Three-index conditions on a few orbitals: nitric oxide (NO), (7e, 6o)

The bond length is set to 1.14 Å. H is the Coulomb Hamiltonian of 7 electrons in the 6 natural orbitals of a ²B₁ CASSCF/cc-pVDZ solution, with 4 inner orbitals (4 a₁) kept full. This finite model is defined by its integrals in double precision, and its lower bounds say nothing about the continuum.

Orbitals (C2v labels; main atomic weights):
1 (b₁): π; O 2p 67%, N 2p 32%
2 (a₁): σ; O 2p 55%, N 2p 41%
3 (b₂): π; O 2p 63%, N 2p 36%
4 (b₁): π*; N 2p 68%, O 2p 31%
5 (b₂): π*; N 2p 62%, O 2p 35%
6 (a₁): σ*; N 2p 38%, O 2p 27%, N 2s 15%

The determinant Φ with occupations |222100⟩ and unpaired spins up lies at −129.2514 hartree. E is H's lowest doublet eigenvalue, in millihartree (mEh) from there, and −E will be called the correlation energy. On which orbitals must T1 and T2′ be imposed to mend the DQG lower bound?

Energy bounds are rounded outwards (lower ones down, upper ones up). The gaps and percentages that follow come from the printed numbers.

⟨H⟩ is linear in the one- and two-electron density matrices (the moments), so its minimum under conditions that every state obeys is a lower bound, here certified in interval arithmetic. The minimizing moments are called the optimum. With annihilators a, occupations n = a†a and their total N, ⟨B†B⟩ ≥ 0 for any linear combination B of monomials aa (D), a†a† (Q) or a†a (G). For aaa (T1) or a†aa (T2), the three-electron terms cancel in ⟨B†B + BB†⟩ ≥ 0. T2′ is ⟨B†B + CC†⟩ ≥ 0, where C is of type a†aa and B adds single annihilators to it. With S_z = S = 1/2, the sum rules are ⟨X(N↑ − 4)⟩ = ⟨X(N↓ − 3)⟩ = ⟨XS₊⟩ = 0 for X = 1 or a†a.

Full CI (54 ²B₁ functions) gives a state Ψ with the leading weights |222100⟩ 0.944, |220120⟩ 0.020, |121210⟩ 0.015, |211111⟩ 0.0095, |112201⟩ 0.0045, |202102⟩ 0.0037 and occupations 1.978, 1.976, 1.931, 1.021, 0.070, 0.024. Ψ proves E ≤ −113.973 and is numerically exact, so a lower bound's gap to that is its own slack. DQG gives E ≥ −118.16 in 0.09 s, a gap of 4.187 mEh, or 3.7% of the correlation energy.

Restricted to k orbitals, T1 and T2′ are matrices with one row for each operator, or C(2k,3) + 2k C(2k,2) + 2k rows. The DQG optimum, with (uncertified) occupations 1.975, 1.975, 1.924, 1.021, 0.079, 0.025, violates them by over 10⁻⁵ on 3 of the 15 pairs, 12 of the 20 triples and 15 of the 15 quadruples of orbitals. An eigenvalue is the least value of a condition's mean square over B with coefficients of norm 1. Each line below adds the conditions on one of the most violated sets to DQG, or on all sets of a size at once, as separate matrices.
orbitals | rows | lowest eigenvalue | E ≥ | DQG gap closed
{3,5} | 32 | −0.00077 | −118.15 | 0.2%
{2,6} | 32 | −0.00057 | −118.10 | 1.4%
{2,3,6} | 116 | −0.0014 | −117.92 | 5.7%
{2,5,6} | 116 | −0.0014 | −117.91 | 6.0%
{1,3,5} | 116 | −0.0012 | −118.12 | 1.0%
{2,3,5,6} | 288 | −0.0028 | −117.29 | 21%
{1,3,4,5} | 288 | −0.0022 | −117.85 | 7.4%
{1,2,4,6} | 288 | −0.0014 | −117.59 | 14%
{1,2,3,6} | 288 | −0.0014 | −117.73 | 10%
all pairs | 480 | – | −118.09 | 1.7%
all triples | 2320 | – | −117.75 | 9.8%
all quadruples | 4320 | – | −116.86 | 31%

Now grow the best of those quadruples, 2 [σ], 3 [π], 5 [π*] and 6 [σ*], by adding each time the orbital that exposes the lowest eigenvalue. The DQG optimum violates T1 on the set. For B = a₆↑a₃↓a₂↑ (braces are anticommutators), {B†, B} = n₂↑n₃↓n₆↑ + (1−n₂↑)(1−n₃↓)(1−n₆↑) = 1 − n₂↑ − n₃↓ − n₆↑ + n₂↑n₃↓ + n₂↑n₆↑ + n₃↓n₆↑ has the mean 0.0009 in Ψ, but −0.0011 in that optimum.
The DQG optimum violates T2′ on the set. For B = a†₅↓a₆↑a₂↑, {B†, B} = n₂↑(1−n₅↓)n₆↑ + (1−n₂↑)n₅↓(1−n₆↑) = n₅↓ − n₂↑n₅↓ + n₂↑n₆↑ − n₅↓n₆↑ has the mean 0.0006 in Ψ, but −0.0011 in that optimum. With 288 rows on {2,3,5,6} (0.2 s), E ≥ −117.29: 21% of the DQG gap is closed.

Adding orbital 1 or 4 would expose an eigenvalue of −0.00066 or −0.00029, so 1 [π] is next. The previous optimum violates T1 on the enlarged set. Take B₁ = a₃↓a₁↓a₁↑ and B₂ = a₅↓a₅↑a₃↓.
rounded mean of | Ψ | optimum
{B₁†, B₁} = n₁↑n₁↓n₃↓ + (1−n₁↑)(1−n₁↓)(1−n₃↓) = 1 − n₁↑ − n₁↓ − n₃↓ + n₁↑n₁↓ + n₁↑n₃↓ + n₁↓n₃↓ | 0.95234 | 0.94973
{B₂†, B₂} = n₃↓n₅↑n₅↓ + (1−n₃↓)(1−n₅↑)(1−n₅↓) | 0.00062 | 0.00028
{B₁†, B₂} = [n₃↓ + (1−n₃↓)]a†₁↑a†₁↓a₅↓a₅↑ = a†₁↑a†₁↓a₅↓a₅↑ | −0.01713 | −0.01999
In the last column the cross term's size exceeds the Cauchy–Schwarz limit √(0.94973×0.00028) = 0.01631. For B = B₁ + 35B₂, ⟨B†B + BB†⟩ = 0.94973 + 1225×0.00028 − 70×0.01999 = −0.10657, against 0.51274 in Ψ.
The previous optimum violates T2′ on the enlarged set. Take B₁ = a†₅↑a₅↓a₂↓, B₂ = a†₁↑a₂↓a₁↓ and B₃ = a†₆↑a₆↓a₂↓.
rounded mean of | Ψ | optimum
{B₁†, B₁} = n₂↓(1−n₅↑)n₅↓ + (1−n₂↓)n₅↑(1−n₅↓) = n₅↑ − n₂↓n₅↑ + n₂↓n₅↓ − n₅↑n₅↓ | 0.01141 | 0.01219
{B₂†, B₂} = (1−n₁↑)n₁↓n₂↓ + n₁↑(1−n₁↓)(1−n₂↓) | 0.00285 | 0.00330
{B₃†, B₃} = n₂↓(1−n₆↑)n₆↓ + (1−n₂↓)n₆↑(1−n₆↓) | 0.00074 | 0.00078
{B₁†, B₂} = −[n₂↓ + (1−n₂↓)]a†₁↑a†₅↓a₅↑a₁↓ = −a†₁↑a†₅↓a₅↑a₁↓ | −0.00181 | −0.00222
{B₁†, B₃} = [n₂↓ + (1−n₂↓)]a†₅↓a†₆↑a₆↓a₅↑ = a†₅↓a†₆↑a₆↓a₅↑ | −0.00184 | −0.00236
{B₂†, B₃} = −[n₂↓ + (1−n₂↓)]a†₁↓a†₆↑a₆↓a₁↑ = −a†₁↓a†₆↑a₆↓a₁↑ | −0.00051 | −0.00092
For B = B₁ + B₂ + 3B₃, the last column gives ⟨B†B + BB†⟩ = 0.01219 + 0.00330 + 9×0.00078 − 2×0.00222 − 6×0.00236 − 6×0.00092 = −0.00161, against 0.00320 in Ψ. With 580 rows on {1,2,3,5,6} (0.3 s), E ≥ −116.81: 32% of the DQG gap is closed.

Orbital 4 [π*] comes last. The previous optimum violates T1 on the enlarged set. Take B₁ = a₅↓a₅↑a₁↓, B₂ = a₅↑a₄↓a₃↓ and B₃ = a₄↓a₄↑a₁↓.
rounded mean of | Ψ | optimum
{B₁†, B₁} = n₁↓n₅↑n₅↓ + (1−n₁↓)(1−n₅↑)(1−n₅↓) = 1 − n₁↓ − n₅↑ − n₅↓ + n₁↓n₅↑ + n₁↓n₅↓ + n₅↑n₅↓ | 0.02538 | 0.02783
{B₂†, B₂} = n₃↓n₄↓n₅↑ + (1−n₃↓)(1−n₄↓)(1−n₅↑) | 0.01431 | 0.01441
{B₃†, B₃} = n₁↓n₄↑n₄↓ + (1−n₁↓)(1−n₄↑)(1−n₄↓) | 0.00080 | 0.00045
{B₁†, B₂} = −[n₅↑ + (1−n₅↑)]a†₁↓a†₅↓a₄↓a₃↓ = −a†₁↓a†₅↓a₄↓a₃↓ | 0.01850 | 0.01993
{B₁†, B₃} = [n₁↓ + (1−n₁↓)]a†₅↑a†₅↓a₄↓a₄↑ = a†₅↑a†₅↓a₄↓a₄↑ | 0.00007 | 0.00038
{B₂†, B₃} = −[n₄↓ + (1−n₄↓)]a†₃↓a†₅↑a₄↑a₁↓ = −a†₃↓a†₅↑a₄↑a₁↓ | 0.00013 | 0.00103
For B = 2B₁ − 3B₂ + 3B₃, the last column gives ⟨B†B + BB†⟩ = 4×0.02783 + 9×0.01441 + 9×0.00045 − 12×0.01993 + 12×0.00038 − 18×0.00103 = −0.00808, against 0.01401 in Ψ.
The previous optimum violates T2′ on the enlarged set. Take B₁ = a†₁↓a₆↑a₃↑, B₂ = a†₁↓a₅↑a₂↑ and B₃ = a†₄↓a₆↑a₅↑.
rounded mean of | Ψ | optimum
{B₁†, B₁} = (1−n₁↓)n₃↑n₆↑ + n₁↓(1−n₃↑)(1−n₆↑) = n₁↓ − n₁↓n₃↑ − n₁↓n₆↑ + n₃↑n₆↑ | 0.02659 | 0.02885
{B₂†, B₂} = (1−n₁↓)n₂↑n₅↑ + n₁↓(1−n₂↑)(1−n₅↑) | 0.01718 | 0.01856
{B₃†, B₃} = (1−n₄↓)n₅↑n₆↑ + n₄↓(1−n₅↑)(1−n₆↑) | 0.00847 | 0.00906
{B₁†, B₂} = [(1−n₁↓) + n₁↓]a†₃↑a†₆↑a₅↑a₂↑ = a†₃↑a†₆↑a₅↑a₂↑ | −0.01654 | −0.01791
{B₁†, B₃} = [n₆↑ + (1−n₆↑)]a†₃↑a†₄↓a₅↑a₁↓ = a†₃↑a†₄↓a₅↑a₁↓ | −0.01466 | −0.01625
{B₂†, B₃} = −[n₅↑ + (1−n₅↑)]a†₂↑a†₄↓a₆↑a₁↓ = −a†₂↑a†₄↓a₆↑a₁↓ | 0.01030 | 0.01152
For B = 2B₁ − B₂ + 5B₃, the last column gives ⟨B†B + BB†⟩ = 4×0.02885 + 0.01856 + 25×0.00906 + 4×0.01791 − 20×0.01625 − 10×0.01152 = −0.00810, against 0.00525 in Ψ. With 1,024 rows on {1,2,3,4,5,6} (0.7 s), E ≥ −114.290: 92% of the DQG gap is closed, and 0.317 mEh (0.28% of the correlation energy) is left.

Leaving one orbital out loses part of the full gain, from DQG to T1 and T2′ on all orbitals:
orbital | occupation in Ψ | E ≥ | share of the full gain lost
1 [π] | 1.978 | −117.24 | 76%
2 [σ] | 1.976 | −117.56 | 84%
3 [π] | 1.931 | −117.19 | 75%
4 [π*] | 1.021 | −116.81 | 65%
5 [π*] | 0.070 | −117.23 | 76%
6 [σ*] | 0.024 | −117.74 | 89%